Bounds from closed walks for the attractive Hubbard model on the two-leg ladder at n = 1

Spin-½ electrons move on an infinite one-dimensional lattice with sites A and B in each cell. Each cell's bonds, with the far end's cell offset in brackets, are of two types:
  α (legs): A–A(1), B–B(1)
  β (rungs): A–B
Each site has three bonds.

  H = −Σ_bonds t T_ij + Σ_sites U d_i,

with T_ij = Σ_σ (c†_iσ c_jσ + h.c.), n_i = n_i↑ + n_i↓ and d_i = n_i↑ n_i↓. Here t = 1 and U = −2. There is n = 1 electron per site, and e is the ground-state energy per site. What do closed walks prove about e and ⟨d⟩?

Bounds are rounded outwards (lower ones down, upper ones up), and a tiny safety margin can shift even round values. Gaps come from the printed bounds, as does the percentage after “at least”, which is rounded down.

The Langer–Mattis bound. The lattice is bipartite, so averaging over particle–hole conjugation makes every ⟨n_iσ⟩ = ½. Then b_iσ = (2n_i,−σ − 1)c_iσ has {b, b†} = 1 and ⟨{c, b†}⟩ = 0, so c and b obey Pauli's principle as two orbitals would. Since d = (c†b + b†c)/4 + n_σ/2, H is quadratic in them apart from U/4 per site, and a level ε of the hopping matrix gives the block [[ε, −0.25], [−0.25, 0]] for each spin. Filling the negative levels gives
  e ≥ −0.5 − avg √(ε² + 0.25),
where avg is the mean over that matrix's spectrum. The Fermi sea in a staggered potential ±Δ, averaged over its sign, has ⟨d_i⟩ = ¼ + m_i², m_i being its staggered shift of ⟨n_i↑⟩. With |U|m² ≥ 2Δm − Δ²/|U|,
  e ≤ −0.5 + Δ²/2 − avg √(ε² + Δ²).

At wave number k the levels solve ε² + (4 cos k)ε + 1 + 2 cos 2k = 0. Let w count the walks of j steps to each site. Then Σw², averaged over the start, is M_2j = avg ε^2j.
  From A (and likewise B), by j:
    1: 1 on A(−1), B, A(1). Σw² = 3.
    2: 3 on A; 2 on B(−1), B(1); 1 on A(−2), A(2). Σw² = 19.
    3: 7 on B; 6 on A(−1), A(1); 3 on B(−2), B(2); 1 on A(−3), A(3). Σw² = 141.
    4: 19 on A; 16 on B(−1), B(1); 10 on A(−2), A(2); 4 on B(−3), B(3); 1 on A(−4), A(4). Σw² = 1107.
    5: 51 on B; 45 on A(−1), A(1); 30 on B(−2), B(2); 15 on A(−3), A(3); 5 on B(−4), B(4); 1 on A(−5), A(5). Σw² = 8953.
    6: 141 on A; 126 on B(−1), B(1); 90 on A(−2), A(2); 50 on B(−3), B(3); 21 on A(−4), A(4); 6 on B(−5), B(5); 1 on A(−6), A(6). Σw² = 73789.
So M_2 = 3, M_4 = 19, M_6 = 141, M_8 = 1107, M_10 = 8953 and M_12 = 73789.

In x = ε², the square root has negative even derivatives and positive odd ones. So Gauss's quadrature overestimates its mean, and Radau's, with an extra node at x = 0, underestimates it.
  One Gauss node, at M_2: e ≥ −0.5 − √(3 + 0.25) ≥ −2.3028.
  One Radau node, at M_4/M_2 = 19/3 with weight M_2²/M_4 = 9/19, and Δ = 0.6: −0.5 + 0.18 − (10/19) × 0.6 − (9/19)√(19/3 + 0.36) gives e ≤ −1.8612.
More nodes are zeros of the orthogonal polynomials P_(j+1) = εP_j − a_j P_(j−1), with a_j = 3, 10/3, 31/15, 303/155, 8530/3131, 330863/172306. Each sum is of weight × square root, and its bound is certified from unrounded values.
  Gauss, to M_6: 5x² − 42x + 31 = 0 at 0.81769 and 7.58231; 0.67739 × 1.03329 + 0.32261 × 2.79863 ≈ 1.60281, so e ≥ −2.1029.
  Radau, to M_8, Δ = 0.52: 31x² − 321x + 576 = 0 at 2.30949 and 8.04535; 0.35069 × 0.52000 + 0.38772 × 1.60620 + 0.26159 × 2.88370 ≈ 1.55946, so e ≤ −1.9242.
  Gauss, to M_10: 101x³ − 1321x² + 4188x − 1706 = 0 at 0.47631, 4.24092 and 8.36198; 0.56099 × 0.85224 + 0.22766 × 2.11918 + 0.21135 × 2.93462 ≈ 1.58078, so e ≥ −2.0808.
  Radau, to M_12, Δ = 0.46: 1706x³ − 25589x² + 104661x − 89684 = 0 at 1.16090, 5.30914 and 8.52937; 0.23802 × 0.46000 + 0.39226 × 1.17154 + 0.18908 × 2.34963 + 0.18064 × 2.95651 ≈ 1.54737, so e ≤ −1.9415.
Walks of 16 steps give −2.0753 ≤ e ≤ −1.9466, and of 24 steps give −2.0724 ≤ e ≤ −1.9490, and of 32 steps give −2.0720 ≤ e ≤ −1.9495, in <0.1 s. By Radau's rule the lower formula is at most −2.0718.

Anderson's bound instead spreads one cell of H − μN over equivalent terms of an operator h on the sites A0 B0 A1 B1 A2 B2, numbered from 1, and takes its lowest level over all particle numbers. Sites are named by position, so B1 is site B of cell 1. The best weights, at μ = −1, round to
  h = −2(T_13 + T_24 + T_35 + T_46)/4 − 0.33(T_12 + T_56)/2 − 0.67 T_34 − 1.19(d_1 + d_2 + d_5 + d_6)/4 − 2.81(d_3 + d_4)/2 + 0.59(n_1 + n_2 + n_5 + n_6)/4 + 1.41(n_3 + n_4)/2.
With 0, 1, 2, … electrons the lowest levels are about 0.00, −0.70, −1.70, −1.87, −2.19, −2.27, −2.449, −2.27, −2.19, −1.87, −1.71, −0.70, 0.00. The proved minimum gives e ≥ [−2.4487 − 1 × 2]/2 ≥ −2.2244.
Below, U varies, and the best bounds' gap is relative to U/2 minus the upper bound.
U | Langer–Mattis | cluster | upper bound | gap
−0.5 | −1.5762 | −1.7953 | −1.5536 | 1.7%
−1 | −1.7291 | −1.9311 | −1.6813 | 4.0%
−2 | −2.0720 | −2.2244 | −1.9495 | 13%
−4 | −2.8480 | −2.8961 | −2.6321 | 34%
−8 | −4.5835 | −4.5215 | −4.3567 | 46%
The cluster is better at U = −8. At large |U| the two formulas tend to U/2 − 6/|U| and U/2 − 3/|U|.

At U = −2, a matrix-product state of bond dimension 100 improves the upper bound to −1.9941, so at least 36% of the gap between the two 32-step bounds lies on the upper side. Thus −2.0720 ≤ e ≤ −1.9941. The lower bound comes from walks of 32 steps, by a separate certificate that is not shown. Since e is concave in U with slope ⟨d⟩, the chord to U = −0.5 gives ⟨d⟩ ≥ (−1.5762 + 1.9941)/1.5 ≥ 0.278, and that to U = −8 gives ⟨d⟩ ≤ (−1.9941 + 4.5215)/6 ≤ 0.422. Uncertified, the lower formula's slope is 0.362, and the best trial state has 0.320.